Delsarte–Yudin bounds for 15 axes on ℝP² with the frame potential (1 − r²)⁵

N = 15 undirected axes in ℝ³ act as classical particles. Two at an angle θ have the distance r = sin θ. The energy E sums (1 − r²)⁵ over all 105 pairs, and E₀ is its minimum.

Bounds are rounded outwards (lower ones down, upper ones up). Gaps come from the printed bounds, and shares of the gap are rounded so that they add up.

With t = cos²θ, a pair has f(t) = t⁵. The zonal polynomials of ℝP² are P₁ = (3t − 1)/2, P₂ = (35t² − 30t + 3)/8, P₃ = (231t³ − 315t² + 105t − 5)/16, P₄ = (6435t⁴ − 12012t³ + 6930t² − 1260t + 35)/128, … By the addition theorem, each structure factor S_k = 1 + (2/15) Σ_pairs P_k(t) is a sum of squares. For h = Σ c_k P_k,
E = 112.5 c₀ − 7.5 h(1) + Σ_pairs (f − h) + 7.5 Σ_(k≥1) c_k S_k,
so E₀ ≥ 112.5 c₀ − 7.5 h(1) if h ≤ f and c₁, c₂, … ≥ 0.

Where should h touch f? The uniform moments are ⟨t^j⟩ = 1/3, 1/5, 1/7, 1/9, … If S₁ to S_m vanished, a particle's 14 partners would have Σ t^j = 15⟨t^j⟩ − 1 = 4, 2, 8/7, 2/3, … up to j = m. Rule m, the Gauss or Radau quadrature for these sums, puts w partners at each root t of a polynomial. As f's derivatives are nonnegative, its Hermite interpolant there is an h ≤ f. Each has c_k ≥ 0, and proves E₀ ≥ 7.5 Σ w f. The last column is the rule's own 1 + Σ w P_(m+1)(t), which no real configuration can make negative. All entries are calculated from the unrounded t and w.
m | polynomial | t (w) | f(t) | lower bound | S_(m+1)
1 | 7t − 2 | 2/7 (14) | 0.001904 | 0.19 | −3.8
2 | t(2t − 1) | 0 (6), 1/2 (8) | 0, 0.03125 | 1.87 | −2.1
3 | 21t² − 14t + 1 | 0.081 (8.32), 0.585 (5.68) | 3.564×10⁻⁶, 0.06870 | 2.925 | 0
The rule for m = 4 is the same. Rule 3 has S₅ = 4.8, S₆ = −0.85, S₇ = 0.40, S₈ = 0.77, S₉ = 1.3.

For an explicit h of degree 3, round the nodes to 0.1, 0.1, 0.6, 0.6 (doubled where h is tangent). Calculated unrounded and shown to 5 decimals, f's divided differences are
order 0: 0.00001, 0.00001, 0.07776, 0.07776
order 1: 0.0005, 0.1555, 0.648
order 2: 0.31, 0.985
order 3: 1.35
h = 0.00001 + 0.0005(t − 0.1) + 0.31(t − 0.1)² + 1.35(t − 0.1)²(t − 0.6)
= −0.00504 + 0.114t − 0.77t² + 1.35t³
= 0.07182 + 0.27886 P₁ + 0.24478 P₂ + 0.09351 P₃.
Here f − h = (t − 0.1)²(t − 0.6)² f⁽⁴⁾(ξ)/24 ≥ 0, h(1) = 0.689 and E₀ ≥ 2.91.

Rule 3 violates S₆ ≥ 0. Linear programs go further, with h ≤ f proved in interval arithmetic.
degree | k > 3 held at S_k ≈ 0 | nearest shells t (w) with w ≥ 0.01, uncertified | lower bound | next S_k ≤ −0.002 (k ≤ 16) | seconds
6 | 6 | 0 (1.03), 0.098 (7.41), 0.589 (5.57) | 2.953 | S₇ = −0.50 | 0.04
7 | 6, 7 | 0.051 (4.9), 0.142 (3.62), 0.591 (5.48) | 2.9684 | – | 0.04

The best of 1000 numerical descents has, numerically, the point group D3d, 4 kinds of site (6 + 3 + 3 + 3) and the Delaunay coordinations 5 (×6), 6 (×9), with t from 0.002 to 0.639. Its verified energy gives 2.9684 ≤ E₀ ≤ 3.0622. Relative to the upper bound, the gap is 94% at degree 1, 39% at 2, 4.5% at 3, 3.6% at 6 and 3.1% at 7.

Of the remaining gap of 0.0938, Σ (f − h) supplies 44.3% (all shares are uncertified, and from unrounded values). Here the trial's pairs are assigned to the relaxed optimum's nearest shell in t:
r | partners, relaxed | partners, trial | share of gap
0.639 | 5.48 | 5.6 | 41.2%
0.926 | 3.62 | 3.6 | 1.2%
0.974 | 4.90 | 4.8 | 1.9%
The S_k supply 55.7%. Forbidding P_k at degree 7 adds the last column to the relative gap. A 0 means zero within the solvers' tolerance.
k | c_k | relaxed S_k | trial S_k | share of gap | loss
1 | 0.257 | 0 | 7.5×10⁻⁵ | 0.1% | 97%
2 | 0.220 | 0 | 0.0076 | 13.4% | 81%
3 | 0.0784 | 0 | 0.038 | 24.0% | 30%
4 | 0 | 0.20 | 0.32 | 0% | 0
5 | 0 | 4.1 | 3.7 | 0% | 0
6 | 0.00920 | 0 | 0.20 | 14.9% | 1.4%
7 | 0.00474 | 0 | 0.087 | 3.3% | 0.48%

No slack term can exceed the gap, so a ground state has every r ≥ 0.4 (by interval bounds on the last f − h; the trial's least is 0.601) and S₁ ≤ 0.0938/(7.5c₁) ≤ 0.049.